22 + 3 unequal charges on the sphere S³ with the Coulomb repulsion 1/r

25 classical particles lie on the unit sphere in ℝ⁴: 22 of kind A with charge q = 1 and 3 of kind B with charge q = 3. A pair at chord distance r has the energy qq′ times 1/r. Enclose the lowest total energy E₀.

Bounds are rounded outwards (lower ones down, upper ones up). Unless stated otherwise, gaps come from the printed bounds, and shares of the gap are rounded so that they add up.

With t = x·y = 1 − r²/2, two unit charges have f(t) = 1/(2 − 2t)^(1/2). The zonal polynomials of S³ are P₁ = t, P₂ = (4t² − 1)/3, P₃ = 2t³ − t, P₄ = (16t⁴ − 12t² + 1)/5, … By the addition theorem, Σ_ij z_i z_j P_k(t_ij) ≥ 0 for any weights z.

First take z = q. Then any h = Σ c_k P_k ≤ f with c₁, c₂, … ≥ 0 gives E₀ ≥ [961c₀ − 49h(1)]/2, as Σq = 31 and Σq² = 49. That is the Delsarte–Yudin problem for M = 961/49 ≈ 19.612 equal particles. If their low multipoles vanished, a particle's partners would have Σ t^j = M⟨t^j⟩ − 1, with the uniform average ⟨t^j⟩, that is −1, 3.9031, −1, 1.4515, −1, … The best h of degree m touches f at the nodes t of their Gauss or Radau rule, with weights w, and proves 24.5 Σ w f. The table uses the unrounded t and w.
m | t (w) | f(t) | lower bound
1 | −0.054 (18.61) | 0.6888 | 314.1
2 | −1 (3.49), 0.165 (15.12) | 0.5000, 0.7737 | 329.4
3 | −0.560 (8.31), 0.355 (10.3) | 0.5661, 0.8803 | 337.44
4 | −1 (0.96), −0.414 (8.75), 0.403 (8.9) | 0.5000, 0.5947, 0.9149 | 338.76

A single h touches f at the same t for all pairs, whatever their charges. Instead give pairs of the kinds a and b their own h_ab = c_ab + Σ G_k[a, b] P_k ≤ f. If the matrices G_k are positive semidefinite, each multipole term T_k = ½ Σ_ij q_i q_j G_k[a_i, a_j] P_k(t_ij) is nonnegative, and E is a constant plus Σ_pairs qq′(f − h_ab) + Σ T_k. A certificate of degree 4, checked in interval arithmetic, is
h_AA = 0.80116 + 0.5195 P₁ + 0.342 P₂ + 0.1909 P₃ + 0.067 P₄
h_AB = 0.78835 + 0.4678 P₁ + 0.264 P₂ + 0.1119 P₃ + 0.0254 P₄
h_BB = 0.77304 + 0.4213 P₁ + 0.2038 P₂ + 0.0656 P₃ + 0.0097 P₄
The G_k pass an exact positivity test, with determinants 2.9×10⁻⁵, 3.6×10⁻⁶, 1.4×10⁻⁶, 4.7×10⁻⁶. The constant is qq′c_ab for each pair, less ½q² Σ_k G_k[a, a] for each particle:
E₀ ≥ 231 × 0.80116 + 198 × 0.78835 + 27 × 0.77304 − 11 × 1.1194 − 13.5 × 0.7004 = 340.26454.

Semidefinite programs give the best certificates. The middle columns are the dual optimum's nearest shell with at least 0.05 partners, as t (partners), and are uncertified.
degree | A around A | A around B | B around B | lower bound | seconds
1 | −0.015 (21) | −0.084 (22) | −0.159 (2) | 314.3 | 0.05
2 | 0.224 (17.16) | 0.114 (17.33) | −0.01 (2) | 329.8 | 0.09
4 | 0.523 (8.54) | 0.28 (13.87) | 0.046 (0.81) | 340.275 | 0.1
5 | 0.547 (7.81) | 0.329 (10.73) | 0.067 (1.77) | 340.949 | 0.2
6 | 0.544 (7.72) | 0.345 (10.79) | 0.112 (1.14) | 341.030 | 0.2
10 | 0.546 (7.64) | 0.344 (10.83) | 0.107 (1.15) | 341.037 | 0.4
18 | 0.546 (7.63) | 0.344 (10.84) | 0.107 (1.16) | 341.038 | 0.6

The best of 800 numerical descents has its nearest pairs in these ranges (up to four in a row).
pairs | t (partners) | energy of all such pairs
A around A | 0.67 (0.09), 0.61 to 0.55 (5.45), 0.47 to 0.42 (1.82), 0.28 to 0.26 (0.91) | 178.98099
A around B | 0.38 to 0.32 (10.67), −0.32 (3.33), −0.41 to −0.49 (7.33), −0.91 (0.67) | 144.33802
B around B | 0.09 (1.33), −0.98 (0.67) | 17.86405
So 341.038 ≤ E₀ ≤ 341.184. Relative to the correlation energy (the 45.88 saved over random positions), the gap is 5.3% with a single h of degree 4, and with matrices 59% at degree 1, 25% at 2, 2.0% at 4, 0.51% at 5, 0.34% at 6, 0.32% at 10 and 0.32% at 18.

From unrounded values, the last gap comes from f − h on AA pairs (52%), T₆ (22%), f − h on AB pairs (10%), T₉ (4%) and other terms, each no larger (12% in all). In the degree-18 certificate, the top eigenvectors of G₁, G₂, …, times the charges, weight a B 2.63, 2.14, 1.47, 0.6, −0.47, −1.8 times as much as an A, against the charge ratio 3.